Bosons at fillings 2/3, 3 and 6 of the lowest Landau level, between two metal gates and a contact force

Spinless bosons on the infinite plane are confined to the lowest Landau level, with ν particles per flux quantum. Lengths are in magnetic lengths. Metal planes lie at distance 3 on both sides. The pair potential is v(r) = 0.5 Σⱼ (−1)ʲ/√(r² + 36j²), summed over all integers j, with transform v̂(k) = 0.5 × 2π tanh(3k)/k. A contact force adds the pseudopotential V₀ = 1. We bound ε, the least interaction energy per particle less the uniform mean field, in this projected model.

Bounds are rounded outwards: lower ones and their terms down, and upper ones (the trial states' energies) up. Gaps and percentages come from the printed numbers.

The guiding centres Rⱼ have a structure factor s = ⟨|Σⱼ exp(ik·Rⱼ)|²⟩/N ≥ 0, averaged over angles and without the mean density's peak. Write x = k² and [f] = ∫s f exp(−x/2) dx. A particle has on average aₘ = 2ν − 2(−1)ᵐ + [Lₘ] ≥ 0 partners of relative angular momentum m, with Laguerre's Lₘ(x). The statistics make aₘ = 0 for odd m. With U = 1 + v̂/(4π), ε = ε₀ + [U]/2, where ε₀ = −½∫U exp(−x/2) dx = −1.258, rounded down. Since s ≥ 0, any W ≤ U has [W] ≤ [U]. A certificate is a W whose moment the constraints bound from below. Interval arithmetic proves each inequality for all x > 0.

ν = 2/3.
W = 1.15L₀ + 0.01L₁ = 1.16 − 0.01x ≤ U

x | 0.5 | 1 | 2 | 4 | 6 | 10 | 15
U | 1.344 | 1.249 | 1.177 | 1.125 | 1.102 | 1.079 | 1.065
W | 1.155 | 1.150 | 1.140 | 1.120 | 1.100 | 1.060 | 1.010

So [W] = 2.28 − 2.32ν + 1.15a₀, and ε ≥ −1.258 + 0.366 = −0.892.

ν = 3.
W = −0.196L₁ + 0.025L₃ = −0.171 + 0.121x + 0.075x²/2 − 0.025x³/6 ≤ U

x | 0.5 | 1 | 2 | 4 | 7.4 | 10 | 15
U | 1.344 | 1.249 | 1.177 | 1.125 | 1.092 | 1.079 | 1.065
W | −0.102 | −0.017 | 0.188 | 0.646 | 1.089 | 0.622 | −3.981

So [W] = 0.342 + 0.342ν, and ε ≥ −1.258 + 0.684 = −0.574.

ν = 6. Use the same certificate.

So [W] = 0.342 + 0.342ν, and ε ≥ −1.258 + 1.197 = −0.061.

From above, a condensate with one vortex in each cell of area 2π has ε = νΣU(G²) exp(−G²/2), over nonzero reciprocal vectors. The triangular lattice's first shells, of six each, have G² = 4π/√3 times 1, 3 and 4, where U = 1.093, 1.054 and 1.046. The table sums all shells, unrounded. Laughlin's 1/p state has aₘ = 0 for m < p, so its energy is at most the largest that the constraints then allow.

State | ν = 2/3 | ν = 3 | ν = 6
triangular vortex lattice | 0.12 | 0.53 | 1.05
square vortex lattice | 0.14 | 0.60 | 1.19
domains of Laughlin's 1/2 and a vortex lattice | −0.05 (lattice at ν = 1) | 0.92 (lattice at ν = 13/4) | –

Optimized lower bounds follow, first from the pair constraints up to a given m, and last with one group of them left out.

Constraints | ν = 2/3 | ν = 3 | ν = 6 | Time
s ≥ 0 alone | −1.26 | −1.26 | −1.26 | –
m ≤ 1 | −0.90 | −1.26 | −1.26 | 0.02 s
m ≤ 3 | −0.90 | −0.58 | −0.06 | 0.03 s
m ≤ 5 | −0.89 | −0.54 | −0.02 | 0.04 s
m ≤ 7 | −0.89 | −0.54 | −0.02 | 0.04 s
m ≤ 11 | −0.89 | −0.53 | 0.0002 | 0.06 s
m ≤ 15 | −0.89 | −0.53 | 0.0009 | 0.08 s
m ≤ 19 | −0.89 | −0.53 | 0.0009 | 0.09 s
m ≤ 19 without the statistics' zeros | −0.89 | −1.26 | −1.26 | –
m ≤ 19 without aₘ ≥ 0 | −0.97 | −0.56 | −0.04 | –

With gaps relative to |ε₀|:
At ν = 2/3, −0.89 ≤ ε ≤ −0.05 (67%).
At ν = 3, −0.53 ≤ ε ≤ 0.53 (84%).
At ν = 6, 0.0009 ≤ ε ≤ 1.05 (83%).

The first amplitudes at the relaxations' optima are uncertified, and 0 means under 0.0005.

m | 0 | 2 | 4 | 6
pseudopotential Vₘ | 1.33 | 0.0694 | 0.0335 | 0.0195
ν = 2/3: aₘ with pair constraints | 0 | 4.84 | 1.55 | 0
ν = 3: aₘ with pair constraints | 5.35 | 19.71 | 0 | 20.59
in the best trial state | 6.96 | 18.39 | 0 | 25.71
ν = 6: aₘ with pair constraints | 12.30 | 38.12 | 0 | 46.07
in the best trial state | 13.92 | 36.79 | 0 | 51.43